Ising model on the A15 lattice, with J₁, J₂ and J₃

The infinite A15 lattice has sites (0,0,0), (2,2,2) of type A and (0,2,−1), (2,−1,0), (2,1,0), (0,2,1), (−1,0,2), (1,0,2) of type B, repeated with periods (4,0,0), (0,4,0) and (0,0,4), with metric R² = x² + y² + z². Each site has a spin σ = ±1, and H = Σ J σᵢσⱼ, counting each pair once, with couplings labelled by symmetry class.

class | R² | example | pairs per site
1 | 4 | (2,−1,0) to (2,1,0), B–B | 3/4
2 | 5 | (0,0,0) to (2,1,0), A–B | 3
3 | 6 | (2,1,0) to (0,2,1), B–B | 3

Bound the ground-state energy per site, E₀, for (J₁, J₂, J₃) = (4, 3, 1), (5, −5, 3), (2, 1, 1) and (3, −2, 1).

With spatial averages C = ⟨σᵢσⱼ⟩, the energy per site is E = (3/4)J₁C₁ + 3J₂C₂ + 3J₃C₃. An inequality that holds in every state of a small cluster can be averaged over all the cluster's symmetry images. That makes it a linear constraint on these moments in any configuration, periodic or not. Below, a, b, c, … are the values on a cluster's sites, in order, and brackets give the classes of their pairs. Each step adds a constraint that the last optimum violates, and minimizes E again. The steps were picked from a wider search, with the final certificate known.

For (4, 3, 1), E = 3C₁ + 9C₂ + 3C₃. Term by term, E ≥ −15 at the moments (C₁, C₂, C₃) = (−1, −1, −1).
On the triangle a (0,0,0), b (2,1,0), c (0,2,1) [ab, ac in class 2; bc in 3], ⟨(a+b+c)²⟩ = 3 + 4C₂ + 2C₃ ≥ 1, as the sum is odd, so L₁ = 1 + 2C₂ + C₃ ≥ 0. It was −2 at the last optimum; now linear programming gives E ≥ −9 at (−1, −1, 1).
On the triangle a (2,−1,0), b (0,0,0), c (2,1,0) [ac in 1; ab, bc in 2], (a+b+c)² ≥ 1 gives L₂ = 1 + C₁ + 2C₂ ≥ 0. It was −2; now E ≥ −6 at (−1, 0, −1).
On (2,1,0), (0,2,1), (1,0,2) [all pairs in class 3], (a+b+c)² ≥ 1 gives L₃ = 1 + 3C₃ ≥ 0. It was −2; now E ≥ −5 at (−1/3, −1/3, −1/3).
On a (2,−1,0), b (0,0,0), c (2,1,0), d (0,2,1), e (1,0,2), f (3,0,2), g (2,2,2), add these lines, whose means follow the arrows:
  ac + ef → 2C₁
  ab + bc + bd + be + cg + dg + eg + fg → 8C₂
  ae + af + cd + ce + cf + de → 6C₃
Over 2⁷ states the least sum is −4, so L₄ = 2 + C₁ + 4C₂ + 3C₃ ≥ 0. It was −2/3; now E ≥ −9/2 at (0, −1/2, 0).
The certificate is E + 9/2 = (3/4)L₁ + (9/4)L₂ + (3/4)L₄, in which no term is negative. From above, a search of periodic cells suggests σ = +1 only at (1,0,−2), (2,2,−2), (−2,−1,0), (0,0,0), (4,0,0), (0,4,0), (2,5,0), (0,2,1), (2,−2,2), (3,0,2), (−2,2,2), (2,2,2), (0,−2,3), (0,0,4), with periods (4,4,4), (4,−4,4), (−4,4,4) (32-site cell). Per cell 12 of 24, 72 of 96 and 48 of 96 pairs are antiparallel, which matches the optimum, so E₀ = −9/2.
Relative to the ordering energy (a uniformly random configuration’s energy minus this one’s), 9/2, the gap went 233%, 100%, 33%, 11%, 0, and dropping one constraint reopens it to 11% (L₁), 100% (L₂) or 11% (L₄). For general couplings the multipliers are (18J₂ − 9J₁ − 12J₃)/8 on L₁, (3J₁ + 6J₂ − 12J₃)/8 on L₂ and (3J₁ − 6J₂ + 12J₃)/8 on L₄. Varying J₃ alone, the proof holds for 1/2 ≤ J₃ ≤ 3/2. Below 1/2 the structure is beaten by σ = +1 on type A and σ = −1 on type B, with moments (1, −1, 1).

For (5, −5, 3), E = (15/4)C₁ − 15C₂ + 9C₃. With L₁ to L₄, E ≥ −87/4 at (−1, 1, −1/3).
On the sites of L₁, (b+c−a)² ≥ 1 gives L₅ = 1 − 2C₂ + C₃ ≥ 0. It was −4/3; now E ≥ −47/4 at (−1, 1/3, −1/3).
On the sites of L₂, (a−b+c)² ≥ 1 gives L₆ = 1 + C₁ − 2C₂ ≥ 0. It was −2/3; now E ≥ −37/4 at (−1/3, 1/3, −1/3).
On the sites of L₄, add:
  ac + ef → 2C₁
  −(ab + bc + bd + be + cg + dg + eg + fg) → −8C₂
  ae + af + cd + ce + cf + de → 6C₃
Over 2⁷ states the least sum is −4, so L₇ = 2 + C₁ − 4C₂ + 3C₃ ≥ 0. It was −2/3; now E ≥ −15/2 at (0, 1/2, 0).
The certificate is E + 15/2 = (9/8)L₅ + (9/8)L₆ + (21/8)L₇. Take σ = +1 only at (1,0,−2), (−2,−1,0), (2,5,0), (0,2,1), (3,0,2), (0,−2,3), with periods (4,4,4), (4,−4,4), (−4,4,4) (32-site cell). Per cell 12 of 24, 24 of 96 and 48 of 96 pairs are antiparallel, which matches the optimum, so E₀ = −15/2.
Relative to the ordering energy, 15/2, the gap went 190%, 57%, 23%, 0, and dropping one constraint reopens it to 10% (L₅), 30% (L₆) or 23% (L₇). As C₁ = −(3/2)L₅ + (1/2)L₆ + (1/2)L₇, any configuration within ε of E₀ has −(4/3)ε ≤ C₁ ≤ (4/9)ε.

For (2, 1, 1), E = (3/2)C₁ + 3C₂ + 3C₃. With L₁ to L₇, E ≥ −5/2 at (−1, 0, −1/3).
On a (−1,0,−2), b (1,0,−2), c (0,−2,−1), d (0,2,−1), e (−2,−1,0), f (2,−1,0), g (0,0,0), k (−2,1,0), l (2,1,0), m (0,−2,1), o (0,2,1), p (−1,0,2), r (1,0,2), add:
  ab + cm + do + ek + fl + pr → 6C₁
  ag + bg + cg + dg + eg + fg + gk + gl + gm + go + gp + gr → 12C₂
  ac + ad + ae + ak + bc + bd + bf + bl + ce + cf + dk + dl + em + ep + fm + fr + ko + kp + lo + lr + mp + mr + op + or → 24C₃
Over 2¹³ states the least sum is −10, so L₈ = 5 + 3C₁ + 6C₂ + 12C₃ ≥ 0. It was −2; now E ≥ −2 at (−1, 0, −1/6).
The certificate is E + 2 = (3/4)L₂ + (1/4)L₈. Take σ = −1 only at (1,0,−6), (0,2,−5), (3,0,−2), (2,2,−2), (2,−1,0), (0,0,0), (2,3,0), (0,2,1), (0,6,1), (2,−6,2), (3,0,2), (0,−2,3), (0,0,4), (2,1,4), (3,0,6), (2,1,8), with periods (4,0,0), (0,4,4), (0,8,−8) (32-site cell). Per cell 20 of 24, 56 of 96 and 56 of 96 pairs are antiparallel, and the moments are (−2/3, −1/6, −1/6), so E₀ = −2.
Relative to the ordering energy, 2, the gap went 25%, 0, and dropping one constraint reopens it to 15% (L₂) or 25% (L₈). The simpler choice of σ = −1 only where x + y + z ≡ 3 mod 4 (8-site cell) has moments (−1, 0, 0), so the certificate's nonzero term is L₈ = 2, and it lies (1/4)·2 = 1/2 above the lower bound.

For (3, −2, 1), E = (9/4)C₁ − 6C₂ + 3C₃. With L₁ to L₈, E ≥ −16/5 at (−4/5, 1/10, −4/15).
On a (−1,0,−2), b (1,0,−2), c (−2,2,−2), d (2,2,−2), e (0,−2,−1), f (0,2,−1), g (−2,−1,0), k (2,−1,0), l (0,0,0), m (−2,1,0), o (2,1,0), p (−2,3,0), r (2,3,0), s (0,−2,1), t (0,2,1), u (−1,0,2), v (1,0,2), w (−2,2,2), β (2,2,2), add:
  4ft + 3es + 2(ab + gm + ko + mp + or + uv) → 19C₁
  −(ac + bd + cf + cm + cp + df + do + dr + mw + oβ + pw + rβ + tw + tβ + uw + vβ) − 2(gl + kl + lm + lo) − 3(al + bl + el + ls + lu + lv) − 4(fl + lt) → −50C₂
  2(ae + af + ag + am + be + bf + bk + bo + eg + ek + fm + fo + fp + fr + gs + gu + ks + kv + mt + mu + ot + ov + pt + rt + su + sv + tu + tv) → 56C₃
Over 2¹⁹ states the least sum is −31, so L₉ = 31 + 19C₁ − 50C₂ + 56C₃ ≥ 0. It was −62/15; now E ≥ −237/76 at (−9/19, 5/19, −3/19).
The certificate is E + 237/76 = (189/152)L₆ + (12/19)L₇ + (3/152)L₉. Take σ = +1 only at (1,0,−2), (−2,−1,0), (2,5,0), (0,2,1), (3,0,2), (0,−2,3), with periods (4,4,4), (4,−4,4), (−4,4,4) (32-site cell). Per cell 12 of 24, 24 of 96 and 48 of 96 pairs are antiparallel, and the moments are (0, 1/2, 0), so −237/76 ≤ E₀ ≤ −3. The gap, (3/152)·6 = 9/76, comes from L₉ = 6. The search did not close it.
Relative to the ordering energy, 3, the gap went 6.7%, 3.9%, and dropping one constraint widens it to 75% (L₆), 9.0% (L₇) or 6.7% (L₉). The simpler choice of σ = −1 only where x + y + z ≡ 3 mod 4 (8-site cell) has moments (−1, 0, 0), so the certificate's nonzero terms are L₇ = 1 and L₉ = 12, and it lies (12/19)·1 + (3/152)·12 = 33/38 above the lower bound.

The searches whose results were kept took 2 s.